Free energy of the spin-½ transverse-field Ising model on the Lieb lattice with two types of bond at T = 3/2

The infinite Lieb lattice has sites A, B and C in each cell (x,y). With a bare letter meaning cell 0, the bonds of type 1 are the translates of A–B and A–C; those of type 2 are the translates of A–B(−1,0) and A–C(0,−1). Each site has Pauli matrices X, Y, Z, and H is the sum of XᵢXⱼ over bonds of type 1, −(1/2) XᵢXⱼ over bonds of type 2 and −Zᵢ over sites. Bound f = −T ln tr e^(−H/T) per site.

Bounds are rounded outwards (lower ones down, upper ones up). Gaps and their scale Δ come from the printed numbers, and Δ is rounded up.

Cover the lattice with copies of a tile of N sites. The product of their Gibbs states gives Nf ≤ −T ln tr e^(−H_tile/T) + ⟨cut bonds⟩ (Gibbs–Bogoliubov). For a lower bound, put bonds related by H's symmetries in one class, and divide each coupling in the tile by the share of its class that the tiles keep. H is then the mean of that tiling's symmetric images, and as f is concave in H, Nf is at least the scaled tile's free energy.

The tile 1 = A, 2 = B, 3 = C has these levels.
even number of ↓: on ↑↑↑, ↑↓↓, ↓↑↓, ↓↓↑, [−3, 0, 1, 1; 0, 1, 1, 1; 1, 1, 1, 0; 1, 1, 0, 1] gives −3.494, −0.110, 1, 2.604
odd number of ↓: on ↑↑↓, ↑↓↑, ↓↑↑, ↓↓↓, [−1, 0, 1, 1; 0, −1, 1, 1; 1, 1, −1, 0; 1, 1, 0, 3] gives −2.604, −1, 0.110, 3.494
With them unrounded, the trace is e^(2.33) + e^(1.74) + e^(2/3) + e^(0.07) + e^(−0.07) + … ≈ 20.685, and the cut bonds average zero, so f ≤ −1.5147. It lacks a class of bond, and so gives no lower bound.

These are the bounds from the tiles found to keep the most squared coupling, with times that leave out that search.
N | bonds kept | f ≥ | f ≤ | time
3 | 2 of 4 | – | −1.5147 | <0.01 s
6 | 5 of 8 | −1.6645 | −1.5257 | <0.01 s
9 | 8 of 12 | −1.6350 | −1.5293 | 0.09 s

Now order the sites by y, then x, then letter. Give each a shield, a few earlier sites, and let h be its bonds to earlier sites plus its field. By strong subadditivity, f is at least the mean over sites of ⟨h⟩ − T[S(site and shield) − S(shield)]. Each term alone is at least −T ln λmax(R), where R is e^(−h/T) traced over the site.
A has the earlier neighbours B(−1,0), C(0,−1), and R has eigenvalues 2.461 (×2), 2.957 (×2). Its shield then grows by C(1,−1), C(−1,0).
B has the earlier neighbour A, and R = 2.957. Its shield then grows by C(1,−1), C(2,−1), C(3,−1).
C has the earlier neighbour A, and R = 2.957. Its shield then grows by C(−1,0), C(−2,0), B.
So −(1/2) ln(2.957 × 2.957 × 2.957) gives f ≥ −1.63. The Markov entropy decomposition instead minimizes that mean over density matrices that agree wherever their images under H's symmetries overlap, with shields grown to k sites. Its gap to the best tiling's f ≤ −1.5293 is given relative to Δ = 0.522, the most that the best lower bound lets f lie below −T ln 2.
k | unknown averages | f ≥ | gap/Δ | time
1 | 16 | −1.5936 | 12% | 0.08 s
2 | 39 | −1.5761 | 9.0% | 0.07 s
3 | 170 | −1.5628 | 6.4% | 0.1 s
4 | 743 | −1.5615 | 6.2% | 1 s

These are some uncertified averages in the density matrices that attain those bounds, with a dash where none of them holds the sites.
average | k = 1 | k = 2 | k = 4
⟨XX⟩ on A, B | −0.491 | −0.504 | −0.485
⟨XX⟩ on A, B(−1,0) | 0.450 | 0.370 | 0.289
⟨Z⟩ on A | 0.447 | 0.431 | 0.452
⟨Z⟩ on B | 0.487 | 0.504 | 0.512
⟨XX⟩ on B(−1,0), C(0,−1) | 0.785 | 0.447 | 0.129
⟨XX⟩ on A, C(1,−1) | – | −0.774 | −0.140
⟨XX⟩ on C, C(−1,0) | – | 0 | −0.115
⟨XX⟩ on A, C(−1,0) | – | 0 | 0.201

For comparison, the high-temperature series −T ln 2 − (11/12)T⁻¹ + (121/288)T⁻³ is no bound. It is set beside the bounds on f here.
T | k = 3 ≥ | tiles ≤ | series
6 | −4.310 | −4.300 | −4.310
3 | −2.372 | −2.353 | −2.369
3/2 | −1.563 | −1.529 | −1.526
3/4 | −1.328 | −1.262 | −0.746
3/8 | −1.299 | −1.199 | 5.263